Bound states of a waveguide link with two leads

· · A · · ·
· B C D · ·
· · E · · ↑
· · F G H I
J K L · · ·
· ↓ · · · ·

The lettered columns are 5, 5, 5, 3, 3 and 4 wide, and the rows, from the top, 5, 3, 3, 3 and 5 high. Each arrow continues its row or column to infinity. With hard walls, bound the eigenvalues λₙ of −∇² below the continuum.

Bounds are rounded outwards (lower ones down, upper ones up). Gaps and binding energies come from the printed numbers.

The leads are 4 and 5 wide, so the continuum's edge is π²/25 = 0.3947842. Hersch's method gives each shared border its own number p, and adds p∫ψ² over that border to the energy on one side and −p∫ψ² on the other, which changes nothing in total. Each piece then separates into intervals with these Robin coefficients at their ends (∞ at walls), and λ₁ is at least the lowest piece's level. The table gives each interval's two coefficients and its ground state, with rounded constants and coordinates measured within the piece, and adds up the exact levels, each rounded down.

piece | x ends: ground state | y ends: ground state | level ≥
A | (∞, ∞): sin(πx/5) | (−0.4, ∞): sinh(0.383(5−y)) | 0.394 − 0.147 = 0.247
B | (∞, −0.9): sinh(0.900x) | (∞, ∞): sin(πy/3) | −0.810 + 1.096 = 0.286
C | (0.9, 0.9): sin(0.445x + 0.46) | (0, 0.4): cos(0.306y) | 0.197 + 0.093 = 0.290
D | (−0.9, ∞): sinh(0.891(3−x)) | (∞, ∞): sin(πy/3) | −0.795 + 1.096 = 0.301
E | (∞, ∞): sin(πx/5) | (−0.3, 0): cosh(0.372(3−y)) | 0.394 − 0.139 = 0.255
F | (∞, 0.9): sin(0.523x) | (−0.2, 0.3): sinh(0.156(3−y) + 0.58) | 0.273 − 0.025 = 0.248
G | (−0.9, 0.9): exp(−0.9x) | (∞, ∞): sin(πy/3) | −0.810 + 1.096 = 0.286
H | (−0.9, 0.5): cosh(0.902(3−x) + 0.62) | (∞, ∞): sin(πy/3) | −0.815 + 1.096 = 0.281
I | (−0.5, ∞): sinh(0.479(4−x)) | (∞, 0.6): sin(0.749y) | −0.230 + 0.560 = 0.330
J | (∞, −0.4): sinh(0.383x) | (∞, ∞): sin(πy/5) | −0.147 + 0.394 = 0.247
K | (0.4, 0): cos(0.215(5−x)) | (0.37, ∞): sin(0.451(5−y)) | 0.046 + 0.203 = 0.249
L | (0, ∞): cos(πx/10) | (∞, 0.2): sin(0.406y) | 0.098 + 0.164 = 0.262

The lead at K, with p = −0.37, has π²/25 − 0.37² ≥ 0.257 and the lead at I, with p = −0.6, has π²/16 − 0.6² ≥ 0.256. So λ₁ ≥ 0.247.

Cutting off a lead 1.5 widths down with a Robin wall of coefficient κ leaves a tail that costs at least its threshold minus κ². So λₙ is at least the smaller of that and the cut region's n-th level, which finite elements bound by Lehmann–Goerisch. The same functions, with tails that decay at the rate κ, give upper bounds. Binding is the edge minus the upper bound.

n | widest lead's κ | lower | upper | binding/edge | gap/binding
1 | 0.3017 | 0.303691 | 0.303705 | 23.1% | 0.015%
2 | 0.1889 | 0.359036 | 0.359056 | 9.05% | 0.056%

Neumann cuts at the arrows' tails (Robin ones in narrower leads) leave level 3 at or above 0.4169, so exactly two levels lie below the edge. The maps give the trial probabilities in percent (uncertified), with the sign of ψ, or ± where both signs matter.

n = 1, with 12% in the leads:
 ·  · <1  ·  ·  ·
 · <1  1 <1  ·  ·
 ·  ·  2  ·  ·  ·
 ·  ·  7 <1 <1 <1
 5 50 23  ·  ·  ·

n = 2, with 5% in the leads:
  ·   · +11   ·   ·   ·
  ·  +1 +34  +1   ·   ·
  ·   · +22   ·   ·   ·
  ·   · +13  <1  <1  <1
 −2  −8  +3   ·   ·   ·